Effective mass along ∇z from the ground state's density, in a tetragonal lattice with space group P4̄2₁m

In the infinite continuum, H = −∇² + (∇²√ρ)/√ρ has ground state √ρ, where

ρ = 1 + 0.5 C₁ − 0.25 C₂ + 0.5 C₃
C₁ = cos z
C₂ = cos x sin z − cos y sin z
C₃ = sin x sin y sin z

The coordinates are the phases of the reciprocal basis vectors, in which ∇² = ∂x² + ∂y² + 0.75∂z². For small k along ∇z the lowest band is φ|k|². Bound φ = m/m*, which is also a mean-field condensate's superfluid fraction at this density.

Bounds are rounded outwards (lower ones down, upper ones up). Percentages come from the printed numbers.

For periodic u, the state √ρ exp(iκ(z + u)) has energy κ²J, where J = ⟨ρ|∇(z + u)|²⟩ is a mean over the cell. The best u is exact to order κ², so φ = min J/0.75. Subdividing the cell proves 0.19 ≤ ρ ≤ 1.81, so φ ≥ 0.19. By Cauchy–Schwarz, any conserved current also gives a lower bound. A uniform one gives φ ≥ 1/⟨1/ρ⟩ ≥ 0.77, and straight streamlines (Leggett) the mean of each line's harmonic mean, φ ≥ 0.78. At fixed z, ρ averages to 1 + 0.5 cos z, so the best u(z) gives the harmonic mean of that, φ ≤ 0.87.

Any u has a residual r = ∇·ρ∇(z + u), and correcting it would lower J by exactly ⟨r (−∇·ρ∇)⁻¹ r⟩. Replacing ρ there by its extremes puts the minimum between J − R/0.19 and J − R/1.81, where R = ⟨r (−∇²)⁻¹ r⟩. These twelve waves are needed, with −∇²f = tf:

wave | t | mean square
f₁ = sin z | 0.75 | 1/2
f₂ = cos x cos z − cos y cos z | 1.75 | 1/2
f₃ = sin x sin y cos z | 2.75 | 1/8
f₄ = cos x − cos y | 1 | 1
f₅ = sin x sin y | 2 | 1/4
f₆ = sin 2z | 3 | 1/2
f₇ = cos x cos 2z − cos y cos 2z | 4 | 1/2
f₈ = sin x sin y cos 2z | 5 | 1/8
f₉ = cos x cos y sin 2z | 5 | 1/8
f₁₀ = cos 2x sin 2z + cos 2y sin 2z | 7 | 1/2
f₁₁ = sin 2x sin y sin 2z − sin x sin 2y sin 2z | 8 | 1/4
f₁₂ = cos 2x cos 2y sin 2z | 11 | 1/8

∇z·∇C₁ = −0.75 f₁, ∇z·∇C₂ = 0.75 f₂ and ∇z·∇C₃ = 0.75 f₃. So u = 0 has r = −0.375 f₁ − 0.1875 f₂ + 0.375 f₃ and R = 0.375²×(1/2)/0.75 + 0.1875²×(1/2)/1.75 + 0.375²×(1/8)/2.75 ≈ 0.1102, giving 0.22 ≤ φ ≤ 0.92, which gains nothing from below. Next vary u in f₁, f₂ and f₃.

−∇·(C₁∇f₁) = (3/4) f₆
−∇·(C₂∇f₁) = −(3/4) f₇
−∇·(C₃∇f₁) = −(3/4) f₈
−∇·(C₁∇f₂) = (1/2) f₄ + (5/4) f₇
−∇·(C₂∇f₂) = (3/4) f₆ − (5/2) f₉ + (7/8) f₁₀
−∇·(C₃∇f₂) = (7/8) f₁₁
−∇·(C₁∇f₃) = f₅ + (7/4) f₈
−∇·(C₂∇f₃) = (9/8) f₁₁
−∇·(C₃∇f₃) = (3/16) f₆ − (7/16) f₁₀ + (11/16) f₁₂

With coefficients c₁, c₂ and c₃, J = 0.75 + 0.375 c₁ + 0.1875 c₂ − 0.09375 c₃ + 0.375 c₁² + 0.875 c₂² + 0.34375 c₃². Near its minimum, u = −0.5 f₁ − 0.11 f₂ + 0.14 f₃ has J ≈ 0.6398 and
r = 0.005 f₂ − 0.01 f₃ + 0.0275 f₄ − 0.07 f₅ + 0.15375 f₆ + 0.1625 f₇ − 0.31 f₈ + 0.06875 f₉ + 0.0065625 f₁₀ + 0.0875 f₁₁ − 0.048125 f₁₂.
Then R ≈ 0.0114 (its largest parts being 35% from f₆, 29% from f₇ and 21% from f₈), so 0.773 ≤ φ ≤ 0.845. The best u has the symmetry of ∇z·∇ρ, and all such waves up to a cutoff give:

symmetrized waves in u | J/0.75 ≤ | φ ≥ | φ ≤ | width/(1 − φ) | time
6 with t ≤ 2.75 | 0.852 | 0.779 | 0.844 | 39% | 5 ms
14 with t ≤ 5.75 | 0.8367 | 0.8256 | 0.8355 | 6.0% | 0.9 ms
32 with t ≤ 11 | 0.8347 | 0.8318 | 0.8344 | 1.6% | 1 ms
71 with t ≤ 20 | 0.83401 | 0.83379 | 0.83399 | 0.12% | 6 ms
158 with t ≤ 36.75 | 0.833958 | 0.833944 | 0.833957 | 0.0078% | 8 ms
354 with t ≤ 64 | 0.83395398 | 0.83395356 | 0.83395394 | 0.00023% | 17 ms

So 1.19910699 ≤ m*/m ≤ 1.19910754. Second order in ρ − 1 gives 1 − 0.1102/0.75, which is provably too high, by about 12% of 1 − φ. Along ∇x, φ lies in [0.977, 0.978], so that direction is lighter.

Changing the modulation gives:

ρ | second order | certified φ
1 + 0.25 C₁ − 0.125 C₂ + 0.25 C₃ | 0.963 | [0.962, 0.963]
1 − 0.25 C₂ + 0.5 C₃ | 0.978 | [0.977, 0.978]
1 + 0.5 C₁ + 0.5 C₃ | 0.866 | [0.853, 0.854]
1 + 0.5 C₁ − 0.25 C₂ | 0.862 | [0.847, 0.848]